Saturation field of competing exchange on a modulated triangular lattice, J = (0.5, 1, −1, 0.6)

Spins 1/2 sit on an infinite triangular lattice with a periodic pattern of couplings. Its 2D cell has nine sites (A1 to A6, B1, B2, C), and B2(0,1) is B2 shifted by (0,1) cells. Each cell's 27 bonds form four symmetry classes:
class 1, J₁ = 0.5: A1–A4, A2–A5, A3–A6 (making dimers)
class 2, J₂ = 1: A1–B1, A1–B2(0,1), A2–B1, A2–B2, A3–B1, A3–B2(1,0), A4–B1, A4–B2(0,1), A5–B1, A5–B2, A6–B1, A6–B2(1,0) (making a connected net)
class 3, J₃ = −1: A1–A2, A1–A3(−1,1), A2–A6(−1,0), A3–A5, A4–A5(0,1), A4–A6 (making hexagons)
class 4, J₄ = 0.6: A1–C, A2–C, A3–C(1,−1), A4–C(1,0), A5–C(1,−1), A6–C(1,0) (making six-arm stars)
H = Σ J Sᵢ·Sⱼ − h Σ Sᶻᵢ counts each bond once, with ħ = 1. Bound h*, the least h at which the fully polarized state is a ground state.

Bounds are rounded outwards (lower ones down, upper ones up). Gaps come from the printed bounds.

Let p₁, p₂, p₃, p₄ average the singlet projector Π = 1/4 − S·S by class, and n average ν = 1/2 − Sᶻ. A cell's energy exceeds the polarized state's by −1.5 p₁ − 12p₂ + 6p₃ − 3.6 p₄ + 9hn. Since 0 ≤ Πᵢⱼ ≤ νᵢ + νⱼ, and the antiferromagnetic couplings sum to 3.1 at A1, 6 at B1 and 3.6 at C, h* ≤ 6.

Give a magnon, or one flipped spin, the amplitudes u = −3, −3, −3, −3, −3, −3, 8, 8, 2 on A1, A2, A3, A4, A5, A6, B1, B2, C in every cell. A bond's Π is then (Δu)²/2, and by class Σ(Δu)² is 0, 12 × 11² = 1452, 0 and 6 × 5² = 150. So h* ≥ (1452 + 0.6 × 150)/(2 × 186) = 257/62 > 4.145.

This optimized state lies below the polarized one for h under its entry, by interval arithmetic.
state | h* ≥
one magnon, with Bloch phases (0°, 0°) per cell | 4.146
A search for compact bound states of two, three or four magnons found none that beats one magnon.

Spread the coefficients of −1.5 p₁ − 12p₂ + 6p₃ − 3.6 p₄ + 9hn over a cluster to make an operator W, perhaps with added terms whose weights cancel over equivalent places. If W ≥ 0, then summing its symmetry copies shows that no state lies below the polarized one, so h* ≤ h. Here is one of 12 clusters tried with tuned weights, the best trade-off of bound and simplicity in its size range:
I, a triangle with two of its nine neighbours and two further sites: A1, A2, B1, A3, A6, C(1,0), C(1,−1)
The table has the best h at which a search by Newton's method certified each, to 0.001, with the number of free weights in brackets.
cluster | sites | equal weights | tuned weights | added pair terms | added three-site terms | gap relative to 4.146 | seconds
I | 7 | 4.179 | 4.147 (2) | 4.147 (6) | 4.147 (12) | 0.024% | 1

At h = 4.15, number the sites of I from 1 to 7 and share out these weights evenly:
Π, class 1, total −1.5: −1.5 over 4–5
Π, class 2, total −12: −6.7 over 1–3, 2–3; −5.3 over 3–4, 3–5
Π, class 3, total 6: 6 over 1–2
Π, class 4, total −3.6: −3.6 over 4–7, 5–6
ν, A sites, total 24.9: 12.1 over 1, 2; 12.8 over 4, 5
ν, B sites, total 8.3: 8.3 over 3
ν, C sites, total 4.15: 4.15 over 6, 7
With 1 to 6 flipped spins, W's lowest levels are 0.0057, 1.0, 2.3, 8.3, 14, 22, and no other sector of flipped spins goes below the least of them. Interval Cholesky factorization proves W ≥ 0.0057 outside the polarized state, where it vanishes, so h* ≤ 4.15. The table's 4.147 comes from a separate certificate at that h, with the weights tuned to seven decimals.

The best upper bound is the table's entry for I with tuned weights, whose certificate isn't printed. So 4.146 ≤ h* ≤ 4.147. The two sides are only 0.001 apart.